Free energy of the spin-½ Heisenberg antiferromagnet on the PtS net at T = 3

The infinite PtS net has sites A, B, C and D in each cell (x,y,z). The bonds are A–B, A–B(−1,0,0), A–D(0,0,−1), A–D(−1,0,−1), B–C, B–C(0,−1,0), C–D, C–D(0,1,0) and their translates, where a bare letter means cell 0. Each site has Pauli matrices σ = (X, Y, Z), and H is the sum of σᵢ·σⱼ over bonds. Bound f = −T ln tr e^(−H/T) per site.

Bounds are rounded outwards (lower ones down, upper ones up). Gaps and their scale Δ come from the printed numbers, and Δ is rounded up.

Cover the lattice with copies of a tile of N sites. The product of their Gibbs states gives Nf ≤ −T ln tr e^(−H_tile/T) + ⟨cut bonds⟩ (Gibbs–Bogoliubov). For a lower bound, put bonds related by H's symmetries in one class, and divide each coupling in the tile by the share of its class that the tiles keep. H is then the mean of that tiling's symmetric images, and as f is concave in H, Nf is at least the scaled tile's free energy.

The tile 1 = A, 2 = B, 3 = C, 4 = D has these levels.
total spin 0: −3 − 2√3, −3 + 2√3
total spin 1: −1 − 2√2, −1, −1 + 2√2
total spin 2: 3
The trace is e^(2.1547) + 3e^(1.27614) + 3e^(1/3) + e^(−0.155) + 3e^(−0.6095) + 5e^(−1) ≈ 27.887, and the cut bonds average zero, so f ≤ −2.4961. Scaling 1–2, 2–3, 3–4 by 8/3 makes the trace e^(5.7459) + 3e^(3.403) + 3e^(8/9) + e^(−0.41) + 3e^(−1.63) + 5e^(−8/3) ≈ 411.96, so f ≥ −4.5157.

These are the bounds from the most compact tiles found, with times that leave out that search.
N | bonds kept | f ≥ | f ≤ | time
4 | 3 of 8 | −4.5157 | −2.4961 | 0.01 s
8 | 9 of 16 | −3.8793 | −2.6989 | 0.03 s
12 | 14 of 24 | −3.7665 | −2.7098 | 3 s

Now order the sites by z, then y, then x, then letter. Give each a shield, a few earlier sites, and let h be its bonds to earlier sites. By strong subadditivity, f is at least the mean over sites of ⟨h⟩ − T[S(site and shield) − S(shield)]. Each term alone is at least −T ln λmax(R), where R is e^(−h/T) traced over the site.
A has the earlier neighbours B(−1,0,0), D(0,0,−1), D(−1,0,−1), and R has eigenvalues 2.434 (×4), 4.431 (×4). Its shield then grows by C(0,−1,0), D(1,0,−1), C(1,−1,0).
B has the earlier neighbours A, C(0,−1,0), and R has eigenvalues 2.000, 3.214 (×3). Its shield then grows by D(1,0,−1), D(0,0,−1), C(1,−1,0), D(0,1,−1).
C has the earlier neighbour B, and R = 2.434. Its shield then grows by C(0,−1,0), D(0,1,−1), D(−1,0,0), D(1,1,−1), D(−1,1,−1).
D has the earlier neighbours C, C(0,−1,0), and R has eigenvalues 2.000, 3.214 (×3). Its shield then grows by D(−1,0,0), C(1,−1,0), D(−2,0,0), C(2,−1,0).
So −(3/4) ln(4.431 × 3.214 × 2.434 × 3.214) gives f ≥ −3.54. The Markov entropy decomposition instead minimizes that mean over density matrices that agree wherever their images under H's symmetries overlap, with shields grown to k sites. Its gap to the best tiling's f ≤ −2.7098 is given relative to Δ = 1.14, the most that the best lower bound lets f lie below −T ln 2.
k | unknown averages | f ≥ | gap/Δ | time
1 | 10 | −3.5327 | 72% | 0.2 s
2 | 10 | −3.4630 | 66% | 0.3 s
3 | 27 | −3.3732 | 58% | 0.4 s
4 | 94 | −3.2518 | 48% | 1 s
5 | 370 | −3.2261 | 45% | 5 s
6 | 1385 | −3.2182 | 45% | 36 s

These are some uncertified averages in the density matrices that attain those bounds.
average | k = 1 | k = 2 | k = 6
⟨XX⟩ on A, B | −0.455 | −0.441 | −0.378
⟨ZZ⟩ on B(−1,0,0), D(0,0,−1) | 0.333 | 0.333 | 0.125
⟨ZZ⟩ on B(−1,0,0), D(−1,0,−1) | 0.333 | 0.333 | 0.174
⟨ZZ⟩ on D(0,0,−1), D(−1,0,−1) | 0.333 | 0.333 | 0.121
⟨ZZ⟩ on A, C(0,−1,0) | 0.333 | 0.333 | 0.125
⟨ZZ⟩ on C, C(0,−1,0) | 0.333 | 0.206 | 0.173

With translations as the only lattice symmetry, k = 4 gives −3.2602. For comparison, the high-temperature series −T ln 2 − 3T⁻¹ − 2T⁻² + 5T⁻³ is no bound. It is set beside the bounds on f here.
T | k = 4 ≥ | tiles ≤ | series
12 | −8.583 | −8.470 | −8.579
6 | −4.716 | −4.473 | −4.691
3 | −3.252 | −2.709 | −3.116
3/2 | −3.079 | −2.137 | −2.447
3/4 | −3.169 | −2.049 | 3.776